Temple and Lehmann bounds for a harmonic trap with a Gaussian plug in the s wave

In the continuum in three dimensions, H = −½∇² + V(r) (ħ = 1, unit mass), with V(r) = r²/2 + 5e^(−2r²). Bound the lowest level E with ℓ = 0, using N-term polynomials in r times r e^(−r) or in r² times r e^(−0.3r²) as reduced radial functions. Errors are relative to the kinetic energy.

Bounds are rounded outwards (lower ones down, upper ones up), and Temple's parameter ρ is rounded down. Errors and the gap come from the printed numbers.

Temple's bound, E ≥ ⟨H⟩ − σ²/(ρ − ⟨H⟩) with σ² = ⟨H²⟩ − ⟨H⟩², follows from (H − E)(H − ρ) ≥ 0. It needs a ρ above ⟨H⟩ and no higher than the rest of this sector's spectrum. Interval arithmetic shows V ≥ 0.032 + 0.492032r². That harmonic potential, a constant plus ½[b²r²] with b = 0.992, adds ½[b(4n + 3)] to that constant for n nodes. It therefore has its second level at 0.032 + ½[0.992·7] ≈ 3.504, so take ρ = 3.504. For reference, node counting gives 2.130227 < E < 2.130228, with a kinetic energy near 0.570. The tables give the N-term Ritz upper bound, that state's variance and Temple bound, and Lehmann's lower bound. Brackets give errors from the middle of the node count's interval.

For u = r e^(−r), Hu/u = 1/r − 0.5 + 0.5r² + 5e^(−2r²). ⟨1/r⟩ = 1, ⟨r²⟩ = 3 and ⟨e^(−2r²)⟩ ≈ 0.155680, so ⟨H⟩ ≈ 2.77840. The square is 1/r² − 1/r + 0.25 + r − 0.5r² + 0.25r⁴ + 10e^(−2r²)/r − 5e^(−2r²) + 5r²e^(−2r²) + 25e^(−4r²), so ⟨H²⟩ ≈ 2.0000 − 1.0000 + 0.2500 + 1.5000 − 1.5000 + 5.6250 + 3.4432 − 0.7784 + 0.3480 + 1.9904 ≈ 11.8782 and σ² ≈ 4.1587. Temple subtracts 4.1587/0.72560 ≈ 5.731.
With u normalized and ru added, the matrices of 1, H and H² are S ≈ [[1, 1.5], [1.5, 3]], H ≈ [[2.7784, 4.4716], [4.4716, 12.098]] and G ≈ [[11.8782, 20.4244], [20.4244, 81.0336]]. From the unrounded entries, Ritz's equation is λ² − 9.35784λ + 18.1571 ≈ 0. Lehmann's bound, the best Temple bound in the span, is the root below ρ of det(G − ρH − λ(H − ρS)), here λ² − 9.72753λ − 34.0754 ≈ 0.
N | Ritz | its σ² | its Temple bound | Lehmann
1 | 2.779 (114%) | 4.16 | −2.96 (893%) | −2.96 (893%)
2 | 2.747 (108%) | 4.206 | −2.81 (867%) | −2.74 (854%)
3 | 2.474 (60%) | 2.88 | −0.33 (432%) | 0.43 (298%)
4 | 2.256 (22%) | 2.10 | 0.57 (274%) | 1.468 (116%)
6 | 2.218 (15%) | 1.99 | 0.67 (256%) | 1.611 (91%)
8 | 2.153 (4.0%) | 0.681 | 1.648 (85%) | 2.002 (22%)
At N = 8 (1.8 s), the Ritz state's innermost 1% of probability carries 6% of σ², and its outermost 1% carries 85%.

For u = r e^(−0.3r²), Hu/u = 0.9 + 0.32r² + 5e^(−2r²). ⟨r²⟩ = 5/2 = 2.5 and ⟨e^(−2r²)⟩ = 3√39/169 ≈ 0.110858, so ⟨H⟩ ≈ 2.25429. The square is 0.81 + 0.576r² + 0.1024r⁴ + 9e^(−2r²) + 3.2r²e^(−2r²) + 25e^(−4r²), so ⟨H²⟩ ≈ 0.8100000 + 1.4400000 + 1.0666667 + 0.9977216 + 0.2046608 + 1.1776877 ≈ 5.696737 and σ² ≈ 0.61491. Temple subtracts 0.61491/1.2497 ≈ 0.4920.
Adding r²u gives S ≈ [[1, 2.5], [2.5, 10.4167]], H ≈ [[2.25429, 5.90312], [5.90312, 34.1269]] and G ≈ [[5.69674, 15.7245], [15.7245, 131.617]]. From the unrounded entries, Ritz's equation is λ² − 6.74245λ + 10.1004 ≈ 0. Lehmann's is λ² − 7.34318λ + 9.83604 ≈ 0.
N | Ritz | its σ² | its Temple bound | Lehmann
1 | 2.255 (22%) | 0.615 | 1.762 (65%) | 1.762 (65%)
2 | 2.247 (20%) | 0.618 | 1.755 (66%) | 1.762 (65%)
3 | 2.208 (14%) | 0.463 | 1.850 (49%) | 1.905 (40%)
4 | 2.1671 (6.5%) | 0.264 | 1.969 (28%) | 2.021 (19%)
6 | 2.1366 (1.1%) | 0.0635 | 2.090 (7.1%) | 2.101 (5.1%)
8 | 2.131184 (0.17%) | 0.01261 | 2.1219 (1.5%) | 2.1233 (1.2%)
At N = 8 (90 ms), the Ritz state's innermost 1% of probability carries 6% of σ², and its outermost 1% carries 48%. The node count's ρ = 4.16 would take Lehmann's bound to 2.12961 (0.11%).

With ρ = 3.504, the tables give at best 2.1233 ≤ E ≤ 2.131184, a gap of 1.4%.